Searching for the best lower bound from a fixed number of operators: one C–C σ bond and one C–O π bond of methylglyoxal with its C1–C2 bond stretched to 2.10 Å

Methylglyoxal (C₃H₄O₂, SMILES CC(=O)C=O, with its heavy atoms numbered from the left), with its C1–C2 bond stretched from 1.49 to 2.10 Å. Bond lengths in Å: C2–O3 1.20. We keep 4 electrons in 4 atom-centred combinations of RHF/6-31G* orbitals, and freeze the other 34. They are 1 = p(C2), 2 = p(O3), 3 = sp(C1→C2), 4 = sp(C2→C1).

Let a_p and b_p remove an up and a down electron from orbital p, and E_pq = a_p†a_q + b_p†b_q. Then H = Σ h_pq E_pq + ½ Σ (pq|rs) (E_pq E_rs − δ_qr E_ps) is defined by these rounded integrals, with h_pq = h_qp and (pq|rs) = (qp|rs) = (rs|pq). Any others are set to zero. That can drop small repulsion integrals, apart from their mean field, which we add to h. With that and the rounding, this H is only a model of the active space. Energies are in millihartree.
h11 = −1604, h22 = −1626, h33 = −1256, h44 = −1734, h12 = −162, h14 = 2, h24 = 2, h34 = −187
(11|11) = 639, (11|22) = 380, (11|33) = 286, (11|44) = 579, (22|22) = 808, (22|33) = 217, (22|44) = 346, (33|33) = 620, (33|44) = 365, (44|44) = 722
(12|12) = 7, (13|13) = 2, (14|14) = 62, (23|23) = 2, (24|24) = 3, (34|34) = 10
(11|12) = −6, (11|34) = −7, (22|12) = −13, (22|34) = −20, (33|12) = −5, (33|34) = 3, (44|12) = −14, (44|34) = 5
(13|14) = 3, (14|24) = −7

E₀ is the lowest energy of this finite-basis H for N↑ = 2 up and N↓ = 2 down electrons. Write u_p = a_p†a_p and d_p = b_p†b_p for the occupations. ⟨H⟩ is linear in the moments, the expectation values of normal-ordered products, which make up the reduced density matrices (RDMs). As H is real, we can take the state to be real, so that a product and its adjoint have the same moment. We also average every state over exchanging up and down, so that ⟨d1⟩ = ⟨u1⟩ and so on. Minimizing ⟨H⟩ over all values of the moments that meet a chosen set of necessary conditions is a semidefinite program, and gives a lower bound (the variational 2-RDM method, or bootstrap).

The N-representability conditions that we impose are:
- Sum rules: ⟨(N↑ − 2)X⟩ = ⟨(N↓ − 2)X⟩ = 0, where X is 1, a_p†a_q or b_p†b_q.
- Box bounds: a product of occupations has a moment between 0 and 1, and any other moment is within ±0.5.
- ⟨A†A⟩ ≥ 0 for each single operator A that is a product of one or two creators or annihilators.
- The square O†O has ⟨O†O⟩ ≥ 0 for every real combination O of the operators in a chosen basis, so that their moment matrix ⟨A†B⟩ is positive semidefinite. It has a block for each way of changing N↑ and N↓, up to exchanging them: a†a (with b†b and 1), a†b, aa, ba, a†a†, a†b†, a and a†. Complete blocks give the P (pair), Q (hole pair) and G (particle–hole) conditions.

This H is small enough to diagonalize, so we do that first. To make a trial state, we take the main kets of the exact lowest state, and optimize and round their amplitudes. This trial state, which we don't normalize, gives an upper bound. In its kets, pq creates the singlet pair a_p†b_q† + a_q†b_p†, and pp creates a_p†b_p†.
ψ = 50|12 34⟩ + 48|22 34⟩ + 43|22 44⟩ + 37|12 44⟩ + 31|12 33⟩ + 28|22 33⟩ + 21|11 34⟩ + 14|11 33⟩ + 14|11 44⟩ + 4|14 23⟩ − 3|11 22⟩
Its energy is U ≈ −4638.897, and its correlation energy, counted from the determinant of its most occupied natural orbitals, is 58. The orbitals hold 0.73, 1.27, 0.92 and 1.08 electrons. By the gap we mean U minus the lower bound, and by a gain or loss a rise or fall of the lower bound. We also solve with complete blocks beforehand, and use that bound and E₀ to judge our progress and decide when to stop.

We start with these operators in the basis:
Complete blocks: aa, ba
The bound is then −5007.

We may add 10 operators, and want the smallest gap. We first choose them greedily. At each step we look for single operators or small groups that would rule out the current minimizer, and shortlist them, mainly by cheap estimates that use ψ. We try each candidate by solving again, and keep the one that raises the bound most per operator. Those that we show or work through are picked afterwards: the winner, and a sample that favours large gains and violations. Choices are made before rounding, and ties or very near ties are broken arbitrarily. Gains, losses and computed bounds follow from the rounded gaps, so a very small gain or loss shows as zero. Moments, matrix entries, weights and other diagnostics are each rounded from unrounded values, so they can disagree in the last digits, or show as zero when small. Numbers are computed in floating point unless they are called proved. Proved bounds are rounded outwards, and the windows between them come from the printed numbers, as do percentages. By the minimizer we mean the optimal moments, taken near their analytic centre if they aren't unique.

In tables, O combines the new operators, and perhaps some already in the basis, so that its square has a negative average at the minimizer.

Steps 1 to 5, showing only what we keep:
step | gap | add | O | ⟨O†O⟩ | in ψ | gain
1 | 368 | a1†b2†, a2†b2† | a1†b2† + a2†b2† | −1.0 | 0.10 | 256
2 | 112.1 | a1†b1† | a1†b1† + 0.8 a1†b2† | −0.44 | 0.017 | 25.1
3 | 87.0 | a3†b3†, a4†b3† | a3†b3† + 0.9 a2†b2† + 0.9 a4†b3† | −0.81 | 0.044 | 16.9
4 | 70.1 | a2†b1, a4†b3 | a2†b1 − a4†b3 | −0.24 | 0.17 | 6.2
5 | 63.9 | a3†b3 | a4†b3 − 0.8 a2†b1 + 0.6 a3†b3 | −0.17 | 0.031 | 7.4

The dual solution is a certificate: it writes ⟨H⟩ as the bound plus nonnegative terms, such as weighted squares. A term's slack is its value in ψ, so the slacks add up to the gap and show where the bound, or ψ, falls short. In a tight certificate, an operator's square can therefore have a large weight only if the operator nearly annihilates ψ. A certificate's split into squares isn't unique, so squares that we quote in different places can come from different splits. If a square averages to −v at the minimizer, forcing it up to zero should raise the bound by about kv²/2, where k is its stiffness. A new operator often gains more than that, since it allows other squares too. One extra solve gives the stiffness of every square: 1/k = gᵀ(∇²Φ)⁻¹g, where g is the gradient of that average with respect to the independent moments, and Φ = −μ Σ log det is the interior-point solver's barrier, summed over the blocks and scalar inequalities, at the central path's point with μ = gap/200.

Step 6. The gap is 56.5. We try 26 candidates, and show 7.
Terms with most slack, taking at most one from each block: the square of a3a2 + 0.89 a4a1 − 0.59 a4a2 − 0.47 a3a1 + … with weight 86 has 12; the square of b4a1 + b1a4 − 0.25 b4a2 − 0.25 b2a4 + … with weight 93 has 10.
(a) The minimizer has ⟨u4d4⟩ = 0.11 (0.21 in ψ), ⟨d4a3†a4⟩ = 0.20 (0.26 in ψ; coefficient 20 in ⟨H⟩, counting every term with this moment), ⟨u3⟩ = 0.46, ⟨u4⟩ = 0.540, ⟨u3d4⟩ = 0.37 and ⟨a3†a4⟩ = 0.43. For O = a4†b4† + 0.5 a4†b3†,
⟨O†O⟩ = [1 − 2⟨u4⟩ + ⟨u4d4⟩] + 0.25[1 − ⟨u3⟩ − ⟨u4⟩ + ⟨u3d4⟩] + [⟨d4a3†a4⟩ − ⟨a3†a4⟩] = 0.030 + 0.093 − 0.230 = −0.107, against 0.006 in ψ.
Adding a4†b4† would give the enlarged matrix the lowest eigenvalue −0.11, whose eigenvector's square has stiffness 720, which suggests a gain of 4.4. It gains 5.0.
(b) The minimizer has ⟨a1†b3†b1a4⟩ = −0.109 (0.00 in ψ; coefficient 12 in ⟨H⟩), ⟨a1†b3†b1a3⟩ = −0.13 (0.02 in ψ; coefficient 4 in ⟨H⟩), ⟨u3d4⟩ = 0.372 (0.33 in ψ), ⟨u1⟩ = 0.39, ⟨u3⟩ = 0.460, ⟨u1d1⟩ = 0.06, ⟨u3d3⟩ = 0.09 and ⟨d3a3†a4⟩ = 0.180. For O = a4†b3 + 0.5 a3†b3 − 0.4 a1†b1,
⟨O†O⟩ = [⟨u3⟩ − ⟨u3d4⟩] + 0.25[⟨u3⟩ − ⟨u3d3⟩] + 0.16[⟨u1⟩ − ⟨u1d1⟩] − ⟨d3a3†a4⟩ + 0.8⟨a1†b3†b1a4⟩ + 0.4⟨a1†b3†b1a3⟩ = 0.088 + 0.093 + 0.053 − 0.180 − 0.087 − 0.052 = −0.085, against 0.064 in ψ.
Adding a1†b1 would give eigenvalue −0.081 and stiffness 780, so we expect 2.6. It gains 3.8.
Gains from other candidates: a3†a1 and b3†b1 → 0.2; a2†b2 → 2.4; a2†b3 → 0.0; a4†b4 → 3.7; a2†b3† → 0.0.
We keep a4†b4†, which puts a pair into sp(C2→C1). The operator a4†b4† + 0.9 a4†b3† puts an electron into the bonding combination of sp(C2→C1) and sp(C1→C2), φ4 + 0.9φ3 (where φ_p is orbital p), which already holds 0.97 down electrons. So its square averages to only 0.026 in ψ, against 0.13 for a4†b4† alone. The new certificate has a4†b4† in the square of a4†b4† + 0.96 a2†b2† + 0.9 a4†b3† − 0.74 a1†b1† + …, with weight 58.

Step 7. The gap is 51.5. We try 23 candidates, and show 9.
(a) The minimizer has ⟨u3d4⟩ = 0.362 (0.328 in ψ) and ⟨a2†b3†b2a3⟩ = 0.04 (−0.02 in ψ; coefficient 4 in ⟨H⟩). For A = a4†b3, B = a2†b1, C = a2†b2 and D = a3†b3,
⟨A†A⟩ = ⟨u3⟩ − ⟨u3d4⟩ = 0.102
⟨A†B⟩ = −⟨a1†b4†b2a3⟩ = 0.019, ⟨B†B⟩ = ⟨u1⟩ − ⟨u1d2⟩ = 0.050
⟨A†C⟩ = −⟨a2†b3†b2a4⟩ = −0.025, ⟨B†C⟩ = ⟨a1†a2⟩ − ⟨d2a1†a2⟩ = 0.130, ⟨C†C⟩ = ⟨u2⟩ − ⟨u2d2⟩ = 0.34
⟨A†D⟩ = −⟨d3a3†a4⟩ = −0.191, ⟨B†D⟩ = −⟨a1†b3†b2a3⟩ = −0.025, ⟨C†D⟩ = −⟨a2†b3†b2a3⟩ = −0.043, ⟨D†D⟩ = ⟨u3⟩ − ⟨u3d3⟩ = 0.36
So O = A − 0.9B + 0.5C + 0.5D has ⟨O†O⟩ = −0.049, against 0.012 in ψ.
Adding a2†b2 would give eigenvalue −0.021 and stiffness 4400, so we expect 1.0. It gains 1.2.
(b) The minimizer has ⟨u1d2⟩ = 0.343 (0.310 in ψ), ⟨a1†b3†b1a4⟩ = −0.047 (0.00 in ψ; coefficient 12 in ⟨H⟩), ⟨u1⟩ = 0.393, ⟨u3⟩ = 0.46, ⟨u1d1⟩ = 0.049, ⟨u3d4⟩ = 0.36, ⟨d1a1†a2⟩ = 0.129 and ⟨a1†b4†b2a3⟩ = −0.019. For O = a2†b1 + 0.4 a1†b1 − 0.3 a4†b3,
⟨O†O⟩ = [⟨u1⟩ − ⟨u1d2⟩] + 0.16[⟨u1⟩ − ⟨u1d1⟩] + 0.09[⟨u3⟩ − ⟨u3d4⟩] − 0.8⟨d1a1†a2⟩ + 0.6⟨a1†b4†b2a3⟩ + 0.24⟨a1†b3†b1a4⟩ = 0.0500 + 0.0550 + 0.0090 − 0.1032 − 0.0114 − 0.0113 = −0.0119, against 0.0088 in ψ.
Adding a1†b1 would give eigenvalue −0.023 and stiffness 2300, so we expect 0.6. It gains 1.2.
Gains from other candidates: a1†b4 → 0.0; a2†b4 → 0.0; a3†b2 → 0.0; a3†b4 → 0.3; a4†b4 → 0.4; a1†b4† → 0.0; a3†b1† → 0.0.
We keep a2†b2, which flips the spin in p(O3). To see why a2†b1 and a2†b2 go together, note that a2†b1|11 34⟩ = a2†b2|12 34⟩. These kets have amplitudes 21 and 50 in ψ, so they cancel in a2†b1 − 0.42 a2†b2. Its square averages to 0.0011 in ψ, against 0.057 for a2†b1 alone. The new certificate has a2†b2 in the square of a2†b1 − 0.4 a4†b3 − 0.36 a2†b2 − 0.18 a3†b3, with weight 106.

With 10 operators added, the bound is −4689.2 and the gap is 50.3.

Later choices can make earlier ones redundant, so we next try swaps. We take out each of the added operators in turn, try up to 20 likely others in its place, and list the best of them. For up to seven rounds we make the best swap, unless it gains very little. After the first round, a table may show only the best swap and a random sample of the others.

Swap 1. The gap is 50.3.
take out | gap without it | put in | gap then
a2†b1 | 53.7 | a1†b1 | 51.2
a2†b2 | 51.5 | a1†b1 | 50.3
a3†b3 | 55.9 | a3†b4 | 50.1
a4†b3 | 54.4 | a4†b4 | 49.9
a1†b1† | 54.3 | a4†b4 | 53.2
a1†b2† | 57.8 | a2†b1† | 50.3
a2†b2† | 75.0 | a1†b1 | 68.5
a3†b3† | 72.2 | a3†b4 | 57.1
a4†b3† | 73.0 | a3†b4† | 50.3
a4†b4† | 54.1 | a4†b4 | 51.1
Without a4†b3, the minimizer has ⟨a1†b4†b2a4⟩ = −0.13 (0.00 in ψ; coefficient −28 in ⟨H⟩), ⟨a1†b3†b2a3⟩ = −0.05 (0.00 in ψ; coefficient 0 in ⟨H⟩), ⟨u1⟩ = 0.39, ⟨u3⟩ = 0.46, ⟨u4⟩ = 0.54, ⟨u1d2⟩ = 0.34, ⟨u3d3⟩ = 0.10, ⟨u4d4⟩ = 0.18 and ⟨a3†b4†b3a4⟩ = 0.36. For O = a2†b1 − 0.9 a4†b4 − 0.8 a3†b3,
⟨O†O⟩ = [⟨u1⟩ − ⟨u1d2⟩] + 0.81[⟨u4⟩ − ⟨u4d4⟩] + 0.64[⟨u3⟩ − ⟨u3d3⟩] + 1.8⟨a1†b4†b2a4⟩ + 1.6⟨a1†b3†b2a3⟩ − 1.44⟨a3†b4†b3a4⟩ = 0.05 + 0.29 + 0.23 − 0.23 − 0.08 − 0.52 = −0.26, against 0.062 in ψ.
We swap a4†b3 for a4†b4.

Swap 2. The gap is 49.9.
take out | gap without it | put in | gap then
a2†b1 | 56.4 | a1†b2 | 51.5
a2†b2 | 53.1 | a1†b1 | 50.1
a3†b3 | 56.4 | a3†b4 | 50.3
a4†b4 | 54.4 | a4†b3 | 50.3
a1†b1† | 53.8 | a1†b1 | 52.6
a1†b2† | 54.5 | a2†b1† | 49.9
a2†b2† | 74.1 | a1†b1 | 66.2
a3†b3† | 69.8 | a3†b4 | 56.6
a4†b3† | 70.6 | a3†b4† | 49.9
a4†b4† | 56.7 | a4†b3 | 51.1
These swaps would gain very little, if anything, so we stop.

A greedy search favours the blocks that it has already opened. So for each block that lacks more than 4 operators at the start, we also try filling it first, and using the others only once it stops gaining. In both stages we undo any last steps that gain little per operator. These are the operators picked, with the gap after each:
Block a†a first: u3, u4, b1†b2 and d2 → 123.7; u1, b4†b3 and d4 → 64.8; a3†a4 → 58.3; d1 → 50.7; b2†b1 → 37.8.
Block a†b first: a3†b2 and a4†b2 → 113.9; a3†b1 → 107.9; a1†b4 → 100.9; a2†b1, a3†b4 and a4†b4 → 86.1; a2†b2 → 80.9; a2†b3 → 75.1; a1†b3 → 69.1.
Block a†a† first: we find no operator or small group in it that is worth adding.
Block a†b† first: a1†b2† and a2†b2† → 112.1; a1†b1† → 87.0; a3†b3† and a4†b3† → 70.1; a4†b4† → 68.0; a2†b4†, a3†b2† and a4†b2† → 57.2; a1†b4† → 54.1.
We also try a beam search, with a tighter shortlist. It extends each basis by only its most promising candidates, and keeps the best four such bases of each size, counting those with equal gaps as one. It picks these, with the gap after each: a1†b2† and a2†b2† → 112.1; a1†b1† → 87.0; a3†b4† → 79.5; a3†b3† → 70.1; a4†b4† → 68.0; a2†b1, a3†b4 and a4†b4 → 51.3; a1†b1 → 49.9.

We can also work downwards, by completing blocks and then repeatedly dropping the new operators that the certificate needs least, until few enough are left:
blocks completed | new operators | gap with them all | left after pruning | gap
a†a | 33 | 8.88 | 1, u1, a1†a2, u3, a3†a4, a4†a1, a4†a3, d1, d3, d4 | 79.0
all | 79 | 3.04 | 1, u3, u4, d3, b4†b3, a1†b1, a1†b2, a2†b1, a1†b1†, a2†b2† | 95.8
We also try completing block a†b or block a†b†, but even that doesn't beat the greedy choice, so we don't prune them.

The best choice that we kept is u1, u3, a3†a4, u4, d1, b1†b2, b2†b1, d2, b4†b3 and d4, with a gap of 37.8 against the greedy 50.3. It has 0 operators in common with the greedy choice.

Completing every block, which gives all of P, Q and G, would leave a gap of 3.04. Adding the T1 and T2 conditions as well, ⟨O†O + OO†⟩ ≥ 0 for every cubic O, would leave 0.117.

The sum-of-squares certificate for the conditions that we chose, rounded to rational numbers and verified in exact arithmetic, proves E₀ ≥ −4676.7. These are some of its main squares:
weight | operator | slack
831 | d2 − 0.49 u4 − 0.46 u3 − 0.45 b2†b1 + … | 3.2
371 | u3 − 0.85 d4 + 0.73 b4†b3 − 0.46 a3†a4 + … | 1.6
218 | b3a3 + 0.67 b4a4 − 0.57 b4a3 − 0.57 b3a4 + … | 0.1
65 | b3a4 − 0.96 b4a3 + … | 0.1
41 | a4a2 − 0.68 a3a2 − 0.53 a4a1 + … | 0.6
28 | b2†b1 + 0.98 d1 − 0.89 u4 − 0.73 d4 + … | 0.3
The operator d2 − 1.3 b2†b1 takes an electron from the antibonding combination of p(O3) and p(C2), φ2 − 1.3φ1, which holds only 0.03 down electrons. So its square averages to only 0.090 in ψ, against 0.63 for d2 alone.
The operator u3 − 0.9 a3†a4 takes an electron from the antibonding combination of sp(C1→C2) and sp(C2→C1), φ3 − 0.9φ4, which holds only 0.03 up electrons. So its square averages to only 0.052 in ψ, against 0.46 for u3 alone.
The operator b3a3 − 0.9 b4a3 takes an electron from the antibonding combination of sp(C1→C2) and sp(C2→C1), φ3 − 0.9φ4, which holds only 0.03 down electrons. So its square averages to only 0.025 in ψ, against 0.13 for b3a3 alone.

With the trial state, we have proved −4676.7 ≤ E₀ ≤ −4638.8, a window of 37.9, or 65% of ψ's correlation energy. Our earlier diagonalization gave E₀ ≈ −4639.0, so the lower bound is off by 37.7 and the upper by 0.2.